An acceptor in a spherical valence band in an exchange field

The Luttinger parameters are γ₁ = 1 and γ₂ = γ₃ = 0.35. With spin-3/2 matrices J, in effective atomic units, H = 0.9375p² − 0.35(p·J)² − 0.05J_z − 1/r. Enclose E, the lowest level with F_z = L_z + J_z = 1/2 and even parity, in the 3D continuum.

Bounds are rounded outwards (lower ones down, upper ones up), and each ε up to which W ≥ 0 is proved is rounded down. Gaps and percentages come from the printed numbers.

The bands' inverse masses are 0.3 and 1.7. At p = 0 the states J_z = 3/2, 1/2, −1/2, −3/2 have energies −0.075, −0.025, 0.025 and 0.075, so the lowest edge is E₀ = −0.075. The kinetic energy is ½p·Gp for a 12×12 matrix G, whose symmetric choice has eigenvalues −0.4 (×4), 1.35 (×6) and 2.75 (×2). The momenta commute, so 0.7iε_abc J_c can be added to G_ab for free, which makes them 0.3 (×10) and 4.5 (×2).

The kinetic energy is at least 0.15p², and the sector's lowest Coulomb level has n = 1, so E ≥ −1/(2·0.3·1²) − 0.075 ≥ −1.7417. From above, the trial function e^(−λr) with nℓ, m, spin = 1s, 0, 1/2 has ⟨H⟩ = 0.5λ² − λ − 0.025, and λ = 1 gives E ≤ −0.525.

To prove E ≥ ε, show that H − ε has no negative eigenvalue. For a share t of the kinetic energy, write H − ε = [t(p² + λ²)/2 − 1/r] + W. The bracket is diagonal in the Sturmians, which are Coulomb functions with the common exponent λ and ⟨1/r⟩ = 1. Its entries are tλn − 1, with n = radial nodes + ℓ + 1, so only the first few are negative. W is a sum of squares ‖Xψ‖². Projecting each Xψ on a few Sturmians can only lower it, and leaves a finite matrix (Bazley–Fox).

Take t = 0.29, λ = 2.65 and ε = −1.0933, so that W = ½p·(G − 0.29)p + diag(0.0000375, 0.0500375, 0.1000375, 0.1500375). Drop the last term, which is positive. Let c₁ to c₇ be ψ's coefficients on (nℓ, m, spin) = (1s, 0, 1/2), (2s, 0, 1/2), (3s, 0, 1/2), (3d, 2, −3/2), (3d, 1, −1/2), (3d, 0, 1/2), (3d, −1, 3/2). The bracket is nonnegative on all others, and on these it gives
  −0.2315c₁² + 0.537c₂² + 1.3055c₃² + 1.3055c₄² + 1.3055c₅² + 1.3055c₆² + 1.3055c₇².
Projected on n ≤ 2, the term in p·(G − t)p adds
  0.7056(c₁ − (√3/3)c₃ + 1.138c₄ − (70√6/213)c₆ + 1.138c₇)²
  + 1.881(c₄ − 0.8539c₅ + 0.6923c₆ − 0.4861c₇)²
  + 0.03271(c₅ − 0.7269c₆ + 0.6845c₇)²
  + 0.02831(c₆ − 0.5558c₇)²
  + 0.02152(c₇)².
The sum has the diagonal 0.474, 0.537, 1.54, 4.10, 2.71, 2.71, 2.71. Eliminating c₇ down to c₁ gives the pivots 2.71, 2.08, 2.20, 3.04, 1.39, 0.537, 0.014. With no negative pivots, E ≥ −1.0933.

Now every square is projected on n ≤ N + 1 and ℓ ≤ max ℓ + 1. The upper bound is Rayleigh–Ritz's on n ≤ N, with its own λ, and both are checked in interval arithmetic.
N | max ℓ | functions | λ | t | lower | upper | gap/binding | seconds, given λ
1 | 0 | 1 | 2.5 | 0.298 | −1.035 | −0.52 | 0.59 | 0.08
2 | 1 | 2 | 2.5 | 0.296 | −1.003 | −0.52 | 0.55 | 0.09
3 | 2 | 7 | 2.5 | 0.285 | −0.969 | −0.920 | 0.056 | 0.1
5 | 4 | 21 | 2.5 | 0.28 | −0.9573 | −0.9444 | 0.015 | 0.1
7 | 5 | 39 | 2.5 | 0.28 | −0.9532 | −0.9478 | 0.0062 | 0.1
10 | 6 | 82 | 2.5 | 0.28 | −0.9512 | −0.94917 | 0.0023 | 0.1
14 | 7 | 134 | 2.5 | 0.28 | −0.95026 | −0.94952 | 8.5e-4 | 0.2
20 | 8 | 260 | 2.5 | 0.27 | −0.94990 | −0.949613 | 3.3e-4 | 0.3
28 | 10 | 468 | 2.5 | 0.27 | −0.94974 | −0.949628 | 1.3e-4 | 0.8
34 | 12 | 682 | 2.5 | 0.27 | −0.949693 | −0.949631 | 7.1e-5 | 1
The binding energy obeys 0.874631 ≤ E₀ − E ≤ 0.874693, and relative gaps use its lower end. The earlier lower bounds fall short of the best upper one by 91% (heaviest mass) and 16% (the worked projection).

Keeping only the lowest angular momenta, at N = 20 and the same λ, with t searched afresh:
max ℓ | its weight in ψ at N = 34 (uncertified) | lower | upper
0 | 0.7790 | −0.974 | −0.52
2 | 0.2209 | −0.94988 | −0.94952
4 | 2.7e-5 | −0.94988 | −0.949613
6 | 1.9e-11 | −0.94988 | −0.949613

At N = 20 and λ = 2.5, a small t leaves more Sturmians with tλn < 1, and a large t makes W ≥ 0 fail sooner:
t | 1/(tλ) | W ≥ 0 is proved up to ε = | lower
0.03 | 13.3 | −0.1688 | none found
0.07 | 5.71 | −0.2938 | −0.9525
0.1 | 4.00 | −0.3875 | −0.9513
0.27 | 1.48 | −0.9188 | −0.94990
0.28 | 1.43 | −0.9500 | −0.950001

The best Ritz function's moments (uncertified), with the first trial's in brackets, are ⟨1/r⟩ ≈ 1.86 (1.00), ⟨r⟩ ≈ 0.874 (1.50), ⟨p²⟩ ≈ 5.18 (1.00), ⟨J_z⟩ ≈ 0.435 (0.500) and ⟨J_z²⟩ ≈ 0.606 (0.250).

Other levels, bounded the same way:
sector | level | lower | upper | level − E ≥ | ≤
F_z = 3/2, even | 1 | −0.99072 | −0.99063 | −0.04109 | −0.04093
F_z = 3/2, odd | 1 | −0.43621 | −0.43619 | 0.51342 | 0.51351
F_z = 1/2, odd | 1 | −0.40664 | −0.40662 | 0.54299 | 0.54308

The sector's lowest level of H + gJ_z is concave in g, and its slope is the mean ⟨J_z⟩. So the chords between lower bounds at ±g and E ≤ −0.949631 enclose that mean.
g | lower at g | lower at −g | mean ≥ | ≤
0.01 | −0.945360 | −0.954066 | 0.427 | 0.444
0.002 | −0.948818 | −0.950564 | 0.406 | 0.467
0.0002 | −0.949606 | −0.949780 | 0.12 | 0.75